A lower bound from overlapping impurity models for a 12-site piece of the triangular lattice in the attractive Hubbard model

The sites, with one orbital each, lie on a triangular grid:

       1
 2   3   4   5   6   7
   8       9  10  11
        12

The 18 nearest-neighbour bonds are 2–3–4–5–6–7, 9–10–11, 1–3, 1–4, 2–8, 3–8, 4–9, 5–9, 5–10, 6–10, 6–11, 7–11 and 9–12. The Hamiltonian is H = −t Σ hᵢⱼ + U Σ nᵢ↑nᵢ↓, where hᵢⱼ = Σσ (c†ᵢσ cⱼσ + h.c.) hops along a bond. Here t = 1 and U = −2, so energies are in units of t.

We bound E₀, the lowest energy of this finite lattice model with eight electrons, by writing H as small impurity models plus free electrons.

Bounds are rounded outwards (lower ones down, upper ones up, after a tiny safety margin that can shift even round values). Gaps and their percentages come from the printed numbers.

The one-electron levels are −3.476, −2.573, −1.734, −0.813, −0.301, 0.353, 0.787, 1, 1.297, 1.509, 1.834 and 2.116, so eight free electrons close a shell below a gap of 0.512. The best determinant found gives −20.049 and a Lanczos vector of spin 0 over 245,025 determinants gives E₀ ≤ −20.583. The difference, 0.534, serves as the correlation energy.

Let P be the spin-summed density matrix of free electrons at a temperature τ. For τ = 0.3, the best of seven tried for single sites, the chemical potential is −0.58 and the occupations, each rounded from its full value, are over 1.99 (×2), 1.96, 1.36, 0.56, 0.08, 0.02, 0.01 and under 0.01 (×4). In P, site i is tied to just one other orbital, its bath fᵢ ∝ Σ Pᵢⱼcⱼ over j ≠ i. Since −2n↑n↓ = −(n − 1)² − (n − 1), we take from H, for each site, the two-orbital piece −(nᵢ − 1)² − vΣσ(c†ᵢσfᵢσ + h.c.) + a(nᵢ − 1) + b(Σσ f†ᵢσfᵢσ − 1), with fᵢ normalized. What remains has no interaction, and the lowest energies of all the parts add up to a lower bound, although the fᵢ overlap. A piece's lowest energy is taken over all electron numbers. Below, fᵢ is row i of 100P, rounded and without its smallest entries, for the first of the equivalent sites; v, a and b are tuned; and the slack is the piece's mean in the symmetry-averaged trial state less its bound.

sites | fᵢ ∝ | v | a | b | energy ≥ | slack
1 | 58c₄ + 48c₃ − 15c₁₀ − 13c₁₂ + 7c₇ − 4c₂ − 4c₆ − 4c₈ + 3c₅ − 3c₉ | 0.41 | 0.28 | 0.19 | −1.4735 | 0.085
2, 8 | 68c₈ + 51c₃ − 7c₄ − 7c₅ − 5c₉ − 4c₁ + 4c₁₁ | 0.56 | 0.44 | 0.31 | −1.7501 | 0.067
3 | 51c₂ + 51c₈ + 48c₁ + 41c₄ − 9c₁₀ − 7c₁₂ + 5c₇ − 4c₉ | 0.87 | 0.11 | −0.06 | −2.3244 | 0.044
4 | 58c₁ + 41c₃ + 37c₅ + 37c₉ − 13c₁₁ − 9c₇ − 7c₂ − 7c₈ + 5c₁₀ + 5c₁₂ − 3c₆ | 0.57 | 0.42 | 0.32 | −1.7542 | 0.062
5 | 50c₉ + 46c₁₀ + 37c₄ + 26c₆ + 8c₁₂ − 7c₂ − 7c₇ − 7c₈ + 4c₁₁ + 3c₁ | 0.41 | 0.01 | −0.12 | −1.4870 | 0.079
6 | 57c₁₁ + 48c₇ + 44c₁₀ + 26c₅ − 12c₁₂ − 4c₁ − 3c₄ | 0.71 | 0.22 | −0.06 | −2.0554 | 0.035
7 | 56c₁₁ + 48c₆ − 21c₉ + 12c₁₀ − 9c₄ − 8c₁₂ + 7c₁ − 7c₅ + 5c₃ | 0.34 | 0.25 | 0.13 | −1.3801 | 0.053
9 | 50c₅ + 50c₁₂ + 37c₄ + 36c₁₀ − 21c₇ − 12c₁₁ − 5c₂ − 5c₈ − 4c₃ − 3c₁ | 0.52 | 0.35 | 0.3 | −1.6567 | 0.068
10 | 46c₅ + 44c₆ + 36c₉ + 32c₁₁ − 15c₁ + 12c₇ − 9c₃ + 9c₁₂ + 5c₄ | 0.44 | 0.24 | 0.05 | −1.5607 | 0.059
11 | 57c₆ + 56c₇ + 32c₁₀ − 13c₄ − 12c₉ − 8c₁₂ + 4c₂ + 4c₅ + 4c₈ | 0.52 | 0.21 | 0.04 | −1.6844 | 0.043
12 | 50c₉ − 13c₁ − 12c₆ + 9c₁₀ + 8c₅ − 8c₇ − 8c₁₁ − 7c₃ + 5c₄ | 0.25 | 0.15 | 0.08 | −1.2301 | 0.035

The 12 pieces add up to at least −20.1067. H's one-body matrix less theirs has eigenvalues e = −2.2918, −1.3340, −0.8355, −0.5275, −0.5253, −0.5242, −0.5208, −0.2843, 0.1077, 0.2615, 0.8608 and 1.0032, and the remainder is Σ e(n − 1) over those orbitals, plus (U/2)(8 − 12) = 4. With 8 electrons Σ e(n − 1) is at least −5.368, so E₀ ≥ 4 − 5.368 − 20.1067 = −21.4747. The 12 pieces' slacks add up to 0.697, which is 78% of the 0.8917 between this and the upper bound. The pieces take so much hopping that the gap at the Fermi level shrinks from 0.512 to almost nothing in the remainder.

With P unrounded, τ sets how far the baths reach. A piece can also be a bond with its baths (orthogonalized to it and each other), any one-body terms and tuned shares of U. Each bound is found and verified in about 0.3 s for sites and 2.0 s for bonds, and gaps are shares of the correlation energy.

τ | neighbours' share of Σ Pᵢⱼ², i ≠ j | E₀ ≥ from 12 sites | gap | E₀ ≥ from 18 bonds | gap
0.1 | 88% | −21.742 | 217% | −20.859 | 52%
0.2 | 92% | −21.475 | 167% | −20.914 | 62%
0.3 | 94% | −21.440 | 160% | −20.947 | 68%
0.5 | 97% | −21.538 | 179% | −20.949 | 69%
0.7 | 98% | −21.659 | 201% | −20.946 | 68%
1 | 99% | −21.789 | 226% | −20.960 | 71%
2 | 99.5% | −21.956 | 257% | −21.009 | 80%

Without baths, the bounds and gaps are −25.190 (863%) for sites, −23.239 (497%) for bonds, −22.132 (290%) for triples and −21.555 (182%) for connected sets of four. At best, −20.859 ≤ E₀ ≤ −20.583. At other U, the best of those temperatures give:

U | best determinant | E₀ ≤ | τ | E₀ ≥ from sites | gap | τ | E₀ ≥ from bonds | gap
−0.5 | −17.8931 | −17.9262 | 0.1 | −18.0048 | 237% | 0.1 | −17.9522 | 79%
−1 | −18.603 | −18.736 | 0.1 | −19.035 | 225% | 0.1 | −18.817 | 61%
−4 | −23.402 | −25.178 | 0.7 | −26.905 | 97% | 1 | −25.855 | 38%
−8 | −35.432 | −37.311 | 2 | −39.354 | 109% | 2 | −38.079 | 41%